Local energies for the spin-1 XXZ model on the complete bipartite graph of 2 + 4 sites

The bonds ⟨ij⟩ are 1–3, 1–4, 1–5, 1–6, 2–3, 2–4, 2–5, 2–6. H = Σ J [SᵢˣSⱼˣ + SᵢʸSⱼʸ + Δ SᵢᶻSⱼᶻ], in the sector whose total Sᶻ is N below its maximum. Enclose the lowest eigenvalue E₀ for
  (a) N = 6; J = 2; Δ = 0
  (b) N = 6; J = 2; Δ = 2

Bounds are rounded outwards (lower ones down, upper ones up). Percentages come from the rounded numbers as printed.

(a) Turn sites 1 and 2 by π about z, which reverses the sign of the transverse terms (Marshall). Label each site by its number m of steps down from Sᶻ = 1, and write each coefficient as ψ times the root of the product of the binomial coefficients C(2, m). No off-diagonal element is positive, so by Perron–Frobenius some ground state is nonnegative and has every symmetry. Up to the site permutations (3 4 5 6), (1 2) and (3 4), and flipping all spins, the amplitudes (with their weights) are ψ₁ on 222000 (8), ψ₂ on 221100 (48), ψ₃ on 212100 (192), ψ₄ on 211110 (256), ψ₅ on 202200 (12), ψ₆ on 202110 (96), ψ₇ on 201111 (32), ψ₈ on 112200 (24), ψ₉ on 112110 (192), ψ₁₀ on 111111 (64). The weight w counts the configurations that share an amplitude, times that product. H is symmetric for the squared norm Σ wψ², and ⟨H⟩ = Σ wψ(Hψ)/Σ wψ². On the amplitudes, H acts as
  (Hψ)₁ = −24ψ₃
  (Hψ)₂ = −8ψ₃ − 16ψ₄
  (Hψ)₃ = −ψ₁ − 2ψ₂ − ψ₅ − 4ψ₆ − 2ψ₈ − 8ψ₉
  (Hψ)₄ = −3ψ₂ − 3ψ₆ − 2ψ₇ − 6ψ₉ − 4ψ₁₀
  (Hψ)₅ = −16ψ₃
  (Hψ)₆ = −8ψ₃ − 8ψ₄
  (Hψ)₇ = −16ψ₄
  (Hψ)₈ = −16ψ₃
  (Hψ)₉ = −8ψ₃ − 8ψ₄
  (Hψ)₁₀ = −16ψ₄
The row sums are −24, −24, −18, −18, −16, −16, −16, −16, −16, −16, so E₀ ≥ −24 (Gershgorin).

For any positive ψ, the lowest level is a weighted average of the entry-by-entry ratios Hψ/ψ, as the overlap of ψ with that nonnegative ground state shows. So the least ratio is a lower bound (Barta), while ⟨H⟩ is an upper bound. ψ = (4, 4, 3, 3, 3, 3, 3, 3, 3, 3) gives Hψ = (−72, −72, −57, −57, −48, −48, −48, −48, −48, −48), with ratios −18, −18, −19, −19, −16, −16, −16, −16, −16, −16. The least gives E₀ ≥ −19, and ⟨H⟩ = (−2304 − 13824 − 32832 − 43776 − 1728 − 13824 − 4608 − 3456 − 27648 − 9216)/(128 + 768 + 1728 + 2304 + 108 + 864 + 288 + 216 + 1728 + 576) = −5472/311 ≤ −17.5948.

ψ = (15, 15, 11, 11, 10, 10, 10, 10, 10, 10) gives Hψ = (−264, −264, −195, −195, −176, −176, −176, −176, −176, −176), with ratios of about −17.6, −17.6, −17.73, −17.73, −17.6, −17.6, −17.6, −17.6, −17.6, −17.6. The least gives E₀ ≥ −195/11 ≥ −17.7273, and ⟨H⟩ = (−31680 − 190080 − 411840 − 549120 − 21120 − 168960 − 56320 − 42240 − 337920 − 112640)/(1800 + 10800 + 23232 + 30976 + 1200 + 9600 + 3200 + 2400 + 19200 + 6400) ≤ −17.6634.

Hence −17.7273 ≤ E₀ ≤ −17.6634, a gap of 0.36% of the trial energy's depth below the best unsymmetrized configuration (at 0). Numerically (uncertified) E₀ ≈ −17.6635, so the lower bound has over 99% of the slack.

(b) Now
  (Hψ)₁ = −16ψ₁ − 24ψ₃
  (Hψ)₂ = −16ψ₂ − 8ψ₃ − 16ψ₄
  (Hψ)₃ = −ψ₁ − 2ψ₂ − 4ψ₃ − ψ₅ − 4ψ₆ − 2ψ₈ − 8ψ₉
  (Hψ)₄ = −3ψ₂ − 4ψ₄ − 3ψ₆ − 2ψ₇ − 6ψ₉ − 4ψ₁₀
  (Hψ)₅ = −16ψ₃
  (Hψ)₆ = −8ψ₃ − 8ψ₄
  (Hψ)₇ = −16ψ₄
  (Hψ)₈ = −16ψ₃
  (Hψ)₉ = −8ψ₃ − 8ψ₄
  (Hψ)₁₀ = −16ψ₄
The row sums are −40, −40, −22, −22, −16, −16, −16, −16, −16, −16, so E₀ ≥ −40.

ψ = (5, 5, 2, 2, 2, 2, 2, 2, 2, 2) gives Hψ = (−128, −128, −53, −53, −32, −32, −32, −32, −32, −32), with ratios −25.6, −25.6, −26.5, −26.5, −16, −16, −16, −16, −16, −16. The least gives E₀ ≥ −53/2 = −26.5, and ⟨H⟩ = (−5120 − 30720 − 20352 − 27136 − 768 − 6144 − 2048 − 1536 − 12288 − 4096)/(200 + 1200 + 768 + 1024 + 48 + 384 + 128 + 96 + 768 + 256) = −656/29 ≤ −22.6206.

ψ = (9, 9, 3, 3, 2, 2, 2, 2, 2, 2) gives Hψ = (−216, −216, −69, −69, −48, −48, −48, −48, −48, −48), with ratios −24, −24, −23, −23, −24, −24, −24, −24, −24, −24. The least gives E₀ ≥ −24, and ⟨H⟩ = (−15552 − 93312 − 39744 − 52992 − 1152 − 9216 − 3072 − 2304 − 18432 − 6144)/(648 + 3888 + 1728 + 2304 + 48 + 384 + 128 + 96 + 768 + 256) = −1440/61 ≤ −23.6065.

Hence −24 ≤ E₀ ≤ −23.6065, a gap of 5.2% of the trial energy's depth below the best unsymmetrized configuration (at −16). Numerically E₀ ≈ −23.6161, so the lower bound has 98% of the slack.